Bounds on the pair-binding energy of two tetrahedra that share a corner in the attractive Hubbard model

The seven sites have one orbital each, and the 12 bonds are 1–2–3–4, 5–6–7, 1–3, 1–4, 1–5, 1–6, 1–7, 2–4 and 5–7. The Hamiltonian is H = −t Σ hᵢⱼ + U Σ nᵢ↑nᵢ↓, where hᵢⱼ = Σσ (c†ᵢσ cⱼσ + h.c.) hops along a bond. Here t = 1 and U = −8, so energies are in units of t.

E(N) is the lowest energy of this finite lattice model with N electrons and any spin. We bound Δ = E(6) + E(4) − 2E(5).

Bounds are rounded outwards (lower ones down, upper ones up). Differences and percentages come from the printed numbers.

The one-electron levels are −3.646, −2, 1 (four times) and 1.646, so five free electrons leave an open shell, with one in the four orbitals at 1.

energy | N = 4 | N = 5 | N = 6 | second difference
free electrons | −11.292 | −10.292 | −9.292 | 0.000
least interaction energy | −16 | −16 | −24 | −8
best determinant found (upper bounds) | −17.987 | −20.178 | −25.955 | −3.586
Lanczos vector (upper bounds) | −19.805 | −21.243 | −27.453 | −4.772

The Lanczos vectors have spins 0, 1/2 and 0. To prove Δ < 0, a lower bound on E(5) must exceed the mean of its neighbours' upper bounds, −23.629. For each N we minimize ⟨H⟩ over moments for which ⟨A†B⟩ is a positive semidefinite matrix and ⟨A†(Σnᵢ − N)⟩ = 0, averaging over the 72 permutations of the sites that preserve H, and verify the dual solution in interval arithmetic. For N = 5 every multiplet has a member with total Sᶻ = ½, so that is fixed too. Rung 0 draws A and B from 1, cᵢσ, nᵢ, nᵢ↑nᵢ↓, cᵢ↑cᵢ↓ and the spins Sᵢ, and each later rung adds a family, all together with adjoints, spin-rotated images and i ↔ j.

rung | added | most moments | seconds | E(4) ≥ | E(5) ≥ | E(6) ≥ | Δ ≥ | Δ ≤
0 | – | 39 | 0.1 | −27.292 | −26.292 | −33.292 | −18.098 | 5.326
1 | nᵢ↓cᵢ↑ on the 7 sites | 53 | 0.1 | −20.122 | −22.602 | −28.477 | −6.113 | −2.054
2 | c†ⱼ↓cᵢ↑cᵢ↓ on the 12 bonds | 110 | 0.3 | −20.086 | −22.179 | −28.245 | −5.845 | −2.900
3 | nᵢcⱼ↑ on the 12 bonds | 164 | 0.5 | −19.842 | −21.759 | −27.579 | −4.935 | −3.740
4 | c†c and cc on all 21 pairs (the D, Q and G conditions) | 214 | 0.6 | −19.840 | −21.715 | −27.561 | −4.915 | −3.828
5 | c†ₖ↓cᵢ↑cᵢ↓ on the 9 pairs i, k two bonds apart | 247 | 0.8 | −19.831 | −21.704 | −27.545 | −4.890 | −3.850
6 | nᵢcₖ↑ on the 9 pairs i, k two bonds apart | 266 | 1.1 | −19.826 | −21.676 | −27.537 | −4.877 | −3.906
7 | Sᶻᵢcⱼ↑ + S⁻ᵢcⱼ↓ on the 12 bonds | 360 | 1.8 | −19.813 | −21.548 | −27.529 | −4.856 | −4.162

Rung 1 is the first to prove Δ < 0, so no chemical potential makes N = 5 the ground state. Moving one electron between two separate copies that hold 5 each lowers their total energy by 4.162 to 4.856. Rung 3 shows that the determinants' −3.586 is too high. The last brackets on the three energies are 0.008, 0.305 and 0.076 wide, which makes that on Δ 0.694 wide, or 15% of the trial states' |Δ|.

Rung 7 gives these bounds when it is told less about the sector. With only the mean number fixed, it admits an equal mixture of 4 and 6 electrons, so no list of operators could prove Δ < 0.

rung 7 with | E(4) ≥ | E(5) ≥ | E(6) ≥ | Δ ≥ | Δ ≤
no condition on Sᶻ | −19.813 | −23.699 | −27.529 | −4.856 | 0.140
only ⟨Σnᵢ⟩ = N | −19.815 | −23.721 | −27.530 | −4.859 | 0.184

These are some of the last rung's uncertified moments, with the symmetry-averaged trial states' in brackets.

moment | N = 4 | N = 5 | N = 6
⟨n₁⟩ | 0.566 (0.561) | 0.760 (1.346) | 0.653 (0.689)
⟨n₂⟩ | 0.572 (0.573) | 0.707 (0.609) | 0.891 (0.885)
Σ⟨nᵢ↑nᵢ↓⟩ | 1.536 (1.534) | 1.791 (1.792) | 2.647 (2.643)

Around other electron numbers, rung 7 gives:

N | E(N) ≥ | E(N) ≤ | Δ ≥ | trial Δ | Δ ≤
2 | −10.592 | −10.591 | – | – | –
3 | −13.517 | −13.516 | −3.373 | −3.364 | −3.362
4 | −19.813 | −19.805 | 4.545 | 4.851 | 4.867
5 | −21.548 | −21.243 | −4.856 | −4.772 | −4.162
6 | −27.529 | −27.453 | 4.410 | 5.007 | 5.159
7 | −28.948 | −28.656 | −5.180 | −5.080 | −4.496
8 | −34.963 | −34.939 | 4.888 | 5.396 | 5.444
9 | −36.042 | −35.826 | – | – | –